Ground-state bootstrap of three planar rotors with ferromagnetic coupling

The angles φⱼ have period 2π, and nⱼ = −i ∂/∂φⱼ has no cut-off. H = n₁² + n₂² + n₃² + V, with
  V = −3 cos(φ₁ − φ₃) − 3 cos(φ₁ − φ₂) − 2 cos 3φ₁ + cos 3φ₂.
Bound the ground energy E₀ on both sides.

Bounds are rounded outwards (lower ones down, upper ones up). Gaps and growth factors come from the printed numbers.

The ground state is invariant under (φ₁, φ₂, φ₃) → (−φ₁, −φ₂, −φ₃). For an angle θ, write i[H, θ] = 2κm with [θ, m] = i, and V′ = i[m, V]. The stationarity of m sin tθ is the recursion 2κt⟨m cos tθ m⟩ = ⟨V′ sin tθ⟩ − ½κt³⟨cos tθ⟩. For instance, at t = 1:
  θ = 3φ₁: κ = 9, m = (1/3)n₁, V′ = sin(φ₁ − φ₃) + sin(φ₁ − φ₂) + 2 sin 3φ₁
    ⟨m cos θ m⟩ = (2 − 9⟨cos 3φ₁⟩ + ⟨cos(2φ₁ + φ₂)⟩ + ⟨cos(2φ₁ + φ₃)⟩ − ⟨cos(4φ₁ − φ₃)⟩ − ⟨cos(4φ₁ − φ₂)⟩ − 2⟨cos 6φ₁⟩)/36
  θ = φ₁ − φ₃: κ = 2, m = 0.5n₁ − 0.5n₃, V′ = 3 sin(φ₁ − φ₃) + 1.5 sin(φ₁ − φ₂) + 3 sin 3φ₁
    ⟨m cos θ m⟩ = (6 − 4⟨cos(φ₁ − φ₃)⟩ + 3⟨cos(φ₂ − φ₃)⟩ + 6⟨cos(2φ₁ + φ₃)⟩ − 6⟨cos(2φ₁ − 2φ₃)⟩ − 3⟨cos(2φ₁ − φ₂ − φ₃)⟩ − 6⟨cos(4φ₁ − φ₃)⟩)/16
  θ = φ₁ − φ₂: κ = 2, m = 0.5n₁ − 0.5n₂, V′ = 1.5 sin(φ₁ − φ₃) + 3 sin(φ₁ − φ₂) + 3 sin 3φ₁ + 1.5 sin 3φ₂
    ⟨m cos θ m⟩ = (6 − 4⟨cos(φ₁ − φ₂)⟩ + 3⟨cos(φ₂ − φ₃)⟩ + 6⟨cos(2φ₁ + φ₂)⟩ − 3⟨cos(φ₁ + 2φ₂)⟩ − 3⟨cos(2φ₁ − φ₂ − φ₃)⟩ − 6⟨cos(2φ₁ − 2φ₂)⟩ − 6⟨cos(4φ₁ − φ₂)⟩ + 3⟨cos(φ₁ − 4φ₂)⟩)/16

For a real periodic F, H is the local energy ε = (H exp F)/exp F plus a positive form in the operators ∂ⱼ − ∂ⱼF. Take
  F = 0.57 cos(φ₁ − φ₃) + 0.46 cos(φ₁ − φ₂) + 0.16 cos 3φ₁ − 0.08 cos 3φ₂
  ∂₁F = −0.57 sin(φ₁ − φ₃) − 0.46 sin(φ₁ − φ₂) − 0.48 sin 3φ₁
  ∂₂F = 0.46 sin(φ₁ − φ₂) + 0.24 sin 3φ₂
  ∂₃F = 0.57 sin(φ₁ − φ₃)
  ε = −0.6805 − 1.86 cos(φ₁ − φ₃) − 2.08 cos(φ₁ − φ₂) − 0.2622 cos(φ₂ − φ₃) − 0.56 cos 3φ₁ − 0.2208 cos(2φ₁ + φ₂) − 0.2736 cos(2φ₁ + φ₃) + 0.1104 cos(φ₁ + 2φ₂) + 0.28 cos 3φ₂ + 0.3249 cos(2φ₁ − 2φ₃) + 0.2622 cos(2φ₁ − φ₂ − φ₃) + 0.2116 cos(2φ₁ − 2φ₂) + 0.2736 cos(4φ₁ − φ₃) + 0.2208 cos(4φ₁ − φ₂) − 0.1104 cos(φ₁ − 4φ₂) + 0.1152 cos 6φ₁ + 0.0288 cos 6φ₂
A sum of squares proves ε ≥ −4.6, so E₀ ≥ −4.6. With more harmonics,
  F = 0.9 cos(φ₁ − φ₃) + 0.57 cos(φ₁ − φ₂) + 0.14 cos 3φ₁ + 0.1 cos(2φ₁ + φ₃) − 0.09 cos 3φ₂ − 0.05 cos(2φ₁ − 2φ₃) − 0.02 cos(4φ₁ − φ₃)
  ε = −1.29795 − 1.0704 cos(φ₁ − φ₃) − 1.86 cos(φ₁ − φ₂) − 0.513 cos(φ₂ − φ₃) − 0.56 cos 3φ₁ − 0.2394 cos(2φ₁ + φ₂) + 0.112 cos(2φ₁ + φ₃) + 0.1539 cos(φ₁ + 2φ₂) − 0.114 cos(φ₁ + φ₂ + φ₃) − 0.048 cos(φ₁ + 2φ₃) + 0.19 cos 3φ₂ + 0.01 cos 3φ₃ + 0.424 cos(2φ₁ − 2φ₃) + 0.513 cos(2φ₁ − φ₂ − φ₃) + 0.3249 cos(2φ₁ − 2φ₂) + 0.057 cos(φ₁ + φ₂ − 2φ₃) + 0.028 cos(4φ₁ − φ₃) + 0.2394 cos(4φ₁ − φ₂) + 0.0456 cos(3φ₁ + φ₂ − φ₃) + 0.114 cos(3φ₁ − φ₂ + φ₃) − 0.1539 cos(φ₁ − 4φ₂) + 0.0742 cos 6φ₁ + 0.084 cos(5φ₁ + φ₃) + 0.025 cos(4φ₁ + 2φ₃) − 0.18 cos(3φ₁ − 3φ₃) − 0.057 cos(3φ₁ − φ₂ − 2φ₃) + 0.03645 cos 6φ₂ − 0.132 cos(5φ₁ − 2φ₃) − 0.0456 cos(5φ₁ − φ₂ − φ₃) − 0.0336 cos(7φ₁ − φ₃) + 0.01 cos(4φ₁ − 4φ₃) + 0.01 cos(6φ₁ − 3φ₃) + 0.0034 cos(8φ₁ − 2φ₃)
Now ε ≥ −4.04, so E₀ ≥ −4.04.

At level L, an operator O combines products of up to L of V's exponentials, and of up to L − 1 with one nⱼ. Every state has ⟨O†O⟩ ≥ 0, and the ground state is stationary and has ⟨O†[H, O]⟩ ≥ 0 too. The least and greatest ⟨H⟩ that they allow bound E₀, by exactly checked semidefinite duals. The gap is from the lower bound to the best trial energy, relative to the energy gained from V, −E₀ ≈ 3.22.

L | operators | lower, from ⟨O†O⟩ alone | lower | upper | gap | seconds
1 | 12 | −4.29 | −3.88 | none | 0.21 | 0.07
2 | 68 | −3.270 | −3.238 | 2.59 | 0.0062 | 11

Trial states give E₀ ≤ −2.77 (a product state) and E₀ ≤ −3.218 (all |nⱼ| ≤ 9). With constraints left out at level 2:

restriction | lower | distance from the best trial energy grows by
no exponential multiplies an nⱼ | −3.314 | ×4.8
no product of two exponentials | −3.37 | ×7.6
no new operator uses φ₁ − φ₃ | −3.38 | ×8.1

The constraints bound other means too. The last two columns are uncertified.

mean of | certified at level 2, with ⟨H⟩ ≤ the trial energy | an optimum of ⟨O†O⟩ ≥ 0 at level 1 | product state
cos(φ₁ − φ₂) | [0.680, 0.715] | 0.76 | 0.65
cos(φ₁ − φ₃) | [0.700, 0.736] | 0.74 | 0.70
cos 3φ₁ | [0.222, 0.302] | 0.45 | 0.39
cos 3φ₂ | [−0.101, −0.060] | −0.40 | −0.012

Second-order perturbation theory gives −4.78, which is provably too low. The harmonic approximation min V + ½Σω, with min V ≈ −7.944 and ω ≈ 2.25, 4.20, 6.80, gives −1.319, which is provably too high.